Ground-state bootstrap of a Kerr oscillator and one linear mode with two-photon driving

Bosonic modes a and b have, with no cut-off on the number of quanta,
  H = a†²a² + a†a − 0.5(a†² + a²) + 4b†b + (a†b†a + a†ab).
Bound its lowest eigenvalue E₀ on both sides.

Bounds, including derived ones, are rounded outwards (lower ones down, upper ones up). Widths and growth factors come from the printed numbers, and keep two significant digits.

Means are taken in a ground state, averaged over a → −a and complex conjugation, so they are real. The equations of motion are
  [a, H] = 2a†a² + b†a + ab − a† + a
  [b, H] = a†a + 4b
Stationarity, ⟨[O, H]⟩ = 0, gives
  O = b: ⟨a†a⟩ + 4⟨b⟩ = 0
  O = a²: 4⟨a†a³⟩ + 2⟨a²b⟩ + 2⟨b†a²⟩ + 4⟨a²⟩ − 2⟨a†a⟩ − 1 = 0
  O = b²: 2⟨a†ab⟩ + 8⟨b²⟩ = 0
  O = a†ab: ⟨a†²a²⟩ + ⟨a²b⟩ − ⟨b†a²⟩ + 4⟨a†ab⟩ + ⟨a†a⟩ = 0
No operator lowers the ground energy, so ⟨O†[H, O]⟩ ≥ 0:
  O = a: −2⟨a†²a²⟩ − 2⟨a†ab⟩ + ⟨a²⟩ − ⟨a†a⟩ ≥ 0
  O = a†: 2⟨a†²a²⟩ + 2⟨a†ab⟩ − ⟨a²⟩ + 5⟨a†a⟩ + 2⟨b⟩ + 1 ≥ 0
  O = b: −⟨a†ab⟩ − 4⟨b†b⟩ ≥ 0
  O = b†: ⟨a†ab⟩ + 4⟨b†b⟩ + 4 ≥ 0
  O = a†a: 2⟨a²⟩ ≥ 0
  O = a†b: 2⟨a†²b†a²b⟩ − ⟨a†²a²b⟩ + 2⟨a†b†ab²⟩ − ⟨b†a²b⟩ + ⟨a†b†ab⟩ − 2⟨a†ab⟩ + 2⟨b†b²⟩ − 3⟨b†b⟩ ≥ 0

For a short certificate, H equals −0.163 + Σ v†Gv, where the positive pivots of G's Gaussian elimination show that it is a sum of squares:
  v = (a², b, a†a, b†, a†², 1), G = [0.742595, 0.0001, 0.02282, 0.0856, 0, −0.2488; 0.0001, 3.98995, 0.9972, 0, −0.0856, 0.0287; 0.02282, 0.9972, 0.2551, 0.0028, −0.02282, −0.000525; 0.0856, 0, 0.0028, 0.01005, −0.0001, −0.0287; 0, −0.0856, −0.02282, −0.0001, 0.002305, −0.00066; −0.2488, 0.0287, −0.000525, −0.0287, −0.00066, 0.08591], pivots ≈ 0.74, 4.0, 0.0052, 1.8×10⁻⁴, 6.0×10⁻⁵, 0.0023
    v†Gv = a†²a² + (a†b†a + a†ab) − 0.2951(a†² + a²) + 0.26327a†a + 4b†b + 0.10057
  v = (a, a†), G = [0.6743, −0.2049; −0.2049, 0.06243], pivots ≈ 0.67, 1.7×10⁻⁴
    v†Gv = −0.2049(a†² + a²) + 0.73673a†a + 0.06243
So E₀ ≥ −0.163.

By themselves, squares O†O with O above weight 2 add nothing, since their leading terms can't cancel. They count in the rows that impose both ⟨O†O⟩ ≥ 0 and ⟨O†[H, O]⟩ ≥ 0. The weights are 1 for a and 2 for b. The table has the least and greatest ⟨H⟩ that the constraints allow, for all O up to a weight, from exactly checked semidefinite duals. The width between them is relative to 0.149, the best upper bound's gain over the best coherent state, whose energy is about 0.

constraints | free moments | lower | upper | width | seconds
squares only | 11 | −0.160 | none | — | 0.03
both, weight 2 | 8 | −0.1580 | −0.084 | 0.50 | 0.06
both, weight 3 | 21 | −0.1580 | −0.084 | 0.50 | 0.4
both, weight 4 | 32 | −0.14878420 | −0.1487809 | 2.2×10⁻⁵ | 0.3
both, weight 5 | 58 | −0.148783696 | −0.148783608 | 5.9×10⁻⁷ | 4

A trial state with 30 oscillator states a mode gives E₀ ≤ −0.148783689. With constraints left out at weight 4, each bound's distance from the opposite end of the best interval, [−0.148783696, −0.148783689], grows by the factor in brackets:

restriction | lower | upper
O above weight 2 only annihilates | −0.1580 (×18000) | −0.084 (×23000)
O above weight 2 has at most one creation operator | −0.148836 (×100) | −0.1475 (×460)
no O above weight 2 mixes modes | −0.14916 (×740) | −0.125 (×8500)
⟨O†[H, O]⟩ ≥ 0 only to weight 3, stationarity kept | −0.148814 (×59) | −0.14858 (×73)
⟨O†O⟩ only to weight 3 | −0.148810 (×51) | −0.14855 (×84)

With ⟨H⟩ at most the trial state's energy, the constraints bound other means, beside uncertified values.

mean of | certified at weight 4 | an optimum with squares only
a†a | [0.09508, 0.09509] | 0.10
b†b | [0.004299, 0.004301] | 0.0081
a†²a² | [0.10154, 0.10155] | 0.12
a†² + a² | [0.61087, 0.61088] | 0.67
a†b†ab | [0.008746, 0.008748] | not fixed

The vacuum gives E₀ ≤ 0. On the Fock states |0, 0⟩, |2, 0⟩, |2, 1⟩, |2, 2⟩, |4, 0⟩,
  H = [0, −0.5√2, 0, 0, 0; −0.5√2, 4, 2, 0, −√3; 0, 2, 8, 2√2, 0; 0, 0, 2√2, 12, 0; 0, −√3, 0, 0, 16],
and the vector (1, 0.21, −0.06, 0.01, 0.02) gives E₀ ≤ −0.1455. The ratio ⟨a†²a²⟩/⟨a†a⟩² is in [11.2296, 11.2332], so the quanta are bunched. The variance of i(a† − a) is in [0.5792, 0.5794], below the vacuum's 1. The covariance of a†a and b†b is positive, in [0.008337, 0.008340].